Concavity in a coupling for the transverse-field Ising model on a square

The bonds ⟨ij⟩ are 1–2, 1–4, 2–3, 3–4. With Pauli matrices, H = Σ J ZᵢZⱼ − Σ h Xᵢ. Bound the lowest eigenvalue E(h) over the whole range given, and at its midpoint the ground-state mean O of dH/dh, which is −Σ Xᵢ.
  (a) J = 1; 1 ≤ h ≤ 3
  (b) J = −2; 2 ≤ h ≤ 4
  (c) J = −1; 1 ≤ h ≤ 5
  (d) J = −3; 1 ≤ h ≤ 3

Bounds are rounded outwards (lower ones down, upper ones up). Percentages come from the rounded numbers as printed.

(a) No off-diagonal element is positive, so by Perron–Frobenius some ground state is nonnegative and has every symmetry. Up to the site permutations (1 2 3 4) and (1 3), and flipping all spins, the amplitudes (with their weights) are ψ₁ on ↑↑↑↑ (2), ψ₂ on ↓↑↑↑ (8), ψ₃ on ↓↓↑↑ (4), ψ₄ on ↓↑↓↑ (2). The weight w counts the configurations that share an amplitude. H is symmetric for the squared norm Σ wψ², and ⟨H⟩ = Σ wψ(Hψ)/Σ wψ². On the amplitudes, H acts as
  (Hψ)₁ = 4ψ₁ − 4hψ₂
  (Hψ)₂ = −hψ₁ − 2hψ₃ − hψ₄
  (Hψ)₃ = −4hψ₂
  (Hψ)₄ = −4hψ₂ − 4ψ₄

For any positive ψ, the lowest level is a weighted average of the entry-by-entry ratios Hψ/ψ, as the overlap of ψ with that nonnegative ground state shows. So the least ratio is a lower bound (Barta). Barta's bound at the two ends:
  at h = 1, ψ = (8, 17, 13, 55) gives Hψ = (−36, −89, −68, −288) and E ≥ −288/55 ≥ −5.24
  at h = 3, ψ = (25, 34, 33, 49) gives Hψ = (−308, −420, −408, −604) and E ≥ −136/11 ≥ −12.37
A minimum of linear functions is concave, so in between E lies above the chord through these bounds: E ≥ −1.675 − 3.565h.

The trial state (5, 8, 7, 14) gives
  E ≤ [200 − 1568 + (−320 − 2112 − 896 − 896)h]/(50 + 512 + 196 + 392) = (−1368 − 4224h)/1150,
so −8.805 ≤ E(2) ≤ −8.53. The midpoint's ground state is a trial state at both ends, so E(midpoint ± s) ≤ E(midpoint) ± sO. Thus (−12.37 + 8.53) ≤ O ≤ (−8.53 + 5.24), or −3.840 ≤ O ≤ −3.290. Numerically (uncertified) E(2) ≈ −8.543 and O ≈ −3.690, so the range is 15% of |O|.

(b) Now
  (Hψ)₁ = −8ψ₁ − 4hψ₂
  (Hψ)₂ = −hψ₁ − 2hψ₃ − hψ₄
  (Hψ)₃ = −4hψ₂
  (Hψ)₄ = −4hψ₂ + 8ψ₄

Barta's bound at the two ends:
  at h = 2, ψ = (55, 17, 13, 8) gives Hψ = (−576, −178, −136, −72) and E ≥ −576/55 ≥ −10.48
  at h = 4, ψ = (56, 32, 30, 21) gives Hψ = (−960, −548, −512, −344) and E ≥ −120/7 ≥ −17.15
The chord gives E ≥ −3.81 − 3.335h.

The trial state (15, 7, 6, 4) gives
  E ≤ [−3600 + 256 + (−840 − 1736 − 672 − 224)h]/(450 + 392 + 144 + 32) = (−3344 − 3472h)/1018,
so −13.815 ≤ E(3) ≤ −13.51. The ends then give (−17.15 + 13.51) ≤ O ≤ (−13.51 + 10.48), or −3.640 ≤ O ≤ −3.030. Numerically E(3) ≈ −13.520 and O ≈ −3.397, so the range is 18% of |O|.

(c) Now
  (Hψ)₁ = −4ψ₁ − 4hψ₂
  (Hψ)₂ = −hψ₁ − 2hψ₃ − hψ₄
  (Hψ)₃ = −4hψ₂
  (Hψ)₄ = −4hψ₂ + 4ψ₄

Barta's bound at the two ends:
  at h = 1, ψ = (55, 17, 13, 8) gives Hψ = (−288, −89, −68, −36) and E ≥ −288/55 ≥ −5.24
  at h = 5, ψ = (43, 35, 35, 29) gives Hψ = (−872, −710, −700, −584) and E ≥ −142/7 ≥ −20.29
The chord gives E ≥ −1.4775 − 3.7625h.

The trial state (10, 7, 7, 5) gives
  E ≤ [−800 + 200 + (−560 − 1624 − 784 − 280)h]/(200 + 392 + 196 + 50) = (−600 − 3248h)/838,
so −12.765 ≤ E(3) ≤ −12.34. The ends then give (−20.29 + 12.34)/2 ≤ O ≤ (−12.34 + 5.24)/2, or −3.975 ≤ O ≤ −3.550. Numerically E(3) ≈ −12.347 and O ≈ −3.876, so the range is 11% of |O|.

(d) Now
  (Hψ)₁ = −12ψ₁ − 4hψ₂
  (Hψ)₂ = −hψ₁ − 2hψ₃ − hψ₄
  (Hψ)₃ = −4hψ₂
  (Hψ)₄ = −4hψ₂ + 12ψ₄

Barta's bound at the two ends:
  at h = 1, ψ = (34, 3, 1, 1) gives Hψ = (−420, −37, −12, 0) and E ≥ −210/17 ≥ −12.36
  at h = 3, ψ = (55, 17, 13, 8) gives Hψ = (−864, −267, −204, −108) and E ≥ −864/55 ≥ −15.71
The chord gives E ≥ −10.685 − 1.675h.

The trial state (15, 3, 2, 1) gives
  E ≤ [−5400 + 24 + (−360 − 480 − 96 − 24)h]/(450 + 72 + 16 + 2) = (−5376 − 960h)/540,
so −14.035 ≤ E(2) ≤ −13.51. The ends then give (−15.71 + 13.51) ≤ O ≤ (−13.51 + 12.36), or −2.200 ≤ O ≤ −1.150. Numerically E(2) ≈ −13.520 and O ≈ −1.664, so the range is 63% of |O|.